Closed-walk bounds for the Kitaev model on a 3/8-depleted triangular lattice, K = (1, 1, 1)

Spins 1/2, with their three Pauli matrices Γ, sit on an infinite triangular lattice with 3/8 of its sites removed. Its 2D cell has five sites (A1, A2, B1, B2, C), and B2(−1,0) is B2 shifted by (−1,0) cells. Each cell's seven bonds form three symmetry classes:
class 1, K₁ = 1: A1–B2, A1–B2(−1,0), A2–B1, A2–B1(−1,0) (making chains)
class 2, K₂ = 1: A1–C, A2–C (making three-site paths)
class 3, K₃ = 1: B1–B2(0,−1) (making dimers)
A site uses a different Γ for each of its bonds in H = Σ K ΓᵢΓⱼ. Bound the ground-state energy per site, e, without assuming a flux sector.

Bounds are rounded outwards (lower ones down, upper ones up), and any percentage after “over” down. Gaps come from the printed bounds.

Kitaev's mapping turns H into free Majorana fermions with conserved bond signs uᵢⱼ = −uⱼᵢ = ±1. For the best signs, e = −⟨|ε|⟩/2, averaged over the eigenvalues ε of Mᵢⱼ = iKuᵢⱼ. Row sums show |ε| ≤ 3. The moments μₙ = ⟨εⁿ⟩ count closed walks, and odd loops cancel against their reverses. Let w₁, w₂, w₃ be the mean product of iu around these loops, from −1 (π flux) to 1:
w₁: A1–B2–B1(0,1)–A2(0,1)–B1(−1,1)–B2(−1,0), one hexagon a cell
w₂: A1–B2–A1(1,0)–C(1,0)–A2(1,0)–B1–A2–C, one octagon a cell
w₃: A1–B2–A1(1,0)–B2(1,0)–B1(1,1)–A2(1,1)–B1(0,1)–A2(0,1)–B1(−1,1)–B2(−1,0), one decagon a cell
With ΣK² = 3 at A1, 3 at B1 and 2 at C,
  μ₂ = 14/5
  μ₄ = 66/5
  μ₆ = 362/5 + (12/5)w₁
  μ₈ = 2138/5 + (192/5)w₁ + (16/5)w₂
  μ₁₀ = 13194/5 + 424w₁ + 56w₂ + 4w₃

Cauchy–Schwarz gives e ≥ −√μ₂/2 ≥ −0.8367. An even polynomial that touches t = |ε| from above at 1 and 5/2 uses more:
  1475 + 2211t² − 272t⁴ + 16t⁶ − 3430t = (t − 1)²(2t − 5)²(59 + 28t + 4t²) ≥ 0.
Averaging gives 3430⟨|ε|⟩ ≤ 26169/5 + (192/5)w₁, which is at most 26361/5, at w₁ = 1. So e ≥ −26361/34300 > −0.7686.

For a trial sector, take u = 1 along each bond as listed, but −1 on A2(1,0)–C(1,0), repeated by (2,0) and (0,1). Then w₁ = 1, w₂ = −1 and w₃ = 1, and this sector has μ₄ = 66/5 and μ₆ = 374/5. Hölder's inequality gives e ≤ −√(μ₂³/μ₄)/2 ≤ −0.6447, and polynomials under |ε| of degree 8, 12, 16, 20 and 60 give −0.7119, −0.7337, −0.7401, −0.7439 and −0.7492. An uncertified band sum is −0.7496.

Any even polynomial above |ε| on [0, 3] bounds e from below once every loop is given its worst flux. A linear program picks one of each degree, and Sturm's theorem checks it. The last two columns describe the uncertified optimum, and like the gap they use the loop relations.
degree | loop types | e ≥ | with loop relations | relative gap to −0.7492 | touches at t | w₁, w₂, w₃
2 | 0 | −0.8367 | −0.8367 | 12% | 1.7 | –
4 | 0 | −0.7941 | −0.7941 | 6.0% | 1.4, 3.0 | –
6 | 1 | −0.7682 | −0.7682 | 2.5% | 1.1, 2.4 | 1
8 | 2 | −0.7625 | −0.7625 | 1.8% | 0.9, 2.3, 3.0 | 1, −1
10 | 3 | −0.7565 | −0.7565 | 0.97% | 0.8, 1.9, 2.6 | 1, −1, 1
12 | 5 | −0.7555 | −0.7553 | 0.81% | 0.7, 1.8, 2.6, 3.0 | 1, −1, 1
14 | 8 | −0.7542 | −0.7533 | 0.55% | 0.6, 1.5, 2.2, 2.7 | 1, −1, 1
16 | 18 | −0.7541 | −0.7526 | 0.45% | 0.6, 1.3, 2.1, 2.6, 3.0 | 1, −1, 1
18 | 31 | −0.7539 | −0.7515 | 0.31% | 0.5, 1.2, 1.9, 2.4, 2.7 | 1, −1, 1
20 | 68 | −0.7539 | −0.7513 | 0.28% | 0.5, 1.1, 1.9, 2.3, 2.7, 3.0 | 1, −1, 1
The 3656 loop relations at degree 20 are among the linear inequalities that follow when two loops' signs fix that of a third.

The best lower bound is the table's entry for degree 20 with loop relations, from a separate polynomial that isn't printed. So −0.7513 ≤ e ≤ −0.7492. At degree 20 with the loop relations, w₁ ≤ 0.71 would force e ≥ −0.7491, so over 85% of those hexagons have zero flux; and w₂ ≥ −0.53 would force e ≥ −0.7491, so over 76% of those octagons have π flux; and w₃ ≤ 0.43 would force e ≥ −0.7491, so over 71% of those decagons have zero flux.